Casimir inequalities for a spin-(1, ½, ½, ½, 1) Heisenberg strip with five sites and three squares per cell

Each cell n ∈ ℤ has spins aₙ, bₙ, cₙ, dₙ and fₙ of lengths 1, ½, ½, ½ and 1 (ħ = 1), and

H = Σₙ [aₙ·bₙ + aₙ·cₙ + aₙ·dₙ + bₙ·fₙ + cₙ·fₙ + dₙ·fₙ + fₙ·aₙ₊₁].

Bound the ground-state energy per cell, e, in exact rationals by adding angular momenta.

Bounds and percentage ranges are rounded outwards (lower ends down, upper ends up). The gap and percentages come from the printed bounds.

Averaged over n, let x = ⟨aₙ·bₙ + aₙ·cₙ + aₙ·dₙ + bₙ·fₙ + cₙ·fₙ + dₙ·fₙ⟩/6 and y = ⟨fₙ·aₙ₊₁⟩, so that e = 6x + y. A block here is two groups of spins, with one coupling inside each and one between them. The pairs in a group of total length A add up to [A(A + 1) − Σs(s + 1)]/2, and groups of lengths A ≥ B have a scalar product in [−B(A + 1), AB]. A block's lowest level, averaged over its images under the lattice's symmetries, is a linear inequality on the means, and a linear program combines these.

Single bonds give x ≥ −1 and y ≥ −2, so e ≥ −6 − 2 = −8.

Blocks of three spins:
- b₁·(a₁ + f₁) ≥ −½×(2 + 1), so x ≥ −3/4 (the last optimum had −1).
- f₁·(d₁ + a₂) ≥ −1×(3/2 + 1), so x + y ≥ −5/2 (was −3).
Then e = 5x + (x + y) ≥ −15/4 − 5/2 = −25/4 = −6.25. An optimal point is x = −3/4, y = −7/4.

Blocks of four spins:
- f₁·(c₁ + d₁ + a₂) ≥ −1×(2 + 1), so 2x + y ≥ −3 (was −13/4).
Then e = 4x + (2x + y) ≥ −3 − 3 = −6. An optimal point is x = −3/4, y = −3/2.

Blocks of five spins:
- f₁·(b₁ + c₁ + d₁ + a₂) ≥ −1×(5/2 + 1), so 3x + y ≥ −7/2 (was −15/4).
Then e = 3x + (3x + y) ≥ −9/4 − 7/2 = −23/4 = −5.75. An optimal point is x = −3/4, y = −5/4. Such blocks of six gain nothing in x and y alone.

All two-group blocks of up to six among seven consecutive spins (ordered a₁, b₁, c₁, d₁, f₁, a₂, …), with 10 unknowns, stay at −23/4.

From above, take products of blocks in which two groups at full length are coupled to their least total spin. The projection theorem gives the moments, and a bond between blocks has their product. Periods of 1 and 2 cells were searched.
- Single spins, repeated every two cells: point a₁, f₁, b₂, c₂, d₂ up and b₁, c₁, d₁, a₂, f₂ down. Then x = −1/2 and y = −1, so e ≤ −4.
- Pairs: nothing lower was found.
- Up to five spins, repeated every two cells: couple a₁ + f₁ (spin 2) with b₁ + c₁ + d₁ (spin 3/2) to total spin ½, pointing up, so that, for example, ⟨a₁·b₁⟩ = −3/4, ⟨aᶻ₁⟩ = 1/2 and ⟨bᶻ₁⟩ = −1/6; likewise a₂ + f₂ with b₂ + c₂ + d₂, pointing down. Then x = −3/4 and y = −1/4, so e ≤ −19/4 = −4.75.

Numerically, locally translation-invariant density matrices on 9 spins certify e ≥ −5.503 (1 s for the best cluster tried), and a matrix-product state of bond dimension 32 certifies e ≤ −5.357 (1 s). The gap between the rational bounds −23/4 and −19/4 is 1.00, about 19% of |e| ≈ 5.357. By the numerical bounds, the rational lower bound's own error is 24 to 40% of that gap.

The matrix-product state has x = −0.6983 and y = −1.1672 (uncertified). Its excess over −23/4, which includes its own error, is the sum of each inequality's slack times its multiplier:

inequality | slack | multiplier | product
x ≥ −3/4 | 0.0517 | 3 | 0.1551
3x + y ≥ −7/2 | 0.2379 | 1 | 0.2379

These products, from the rounded means, add up to 0.3930.

With coupling J on the y bonds, e = 6x + Jy. The inequalities above give:

J | optimal x, y | e ≥
0 to 2 | −3/4, −5/4 | −9/2 − (5/4)J
2 to 4 | −1/2, −2 | −3 − 2J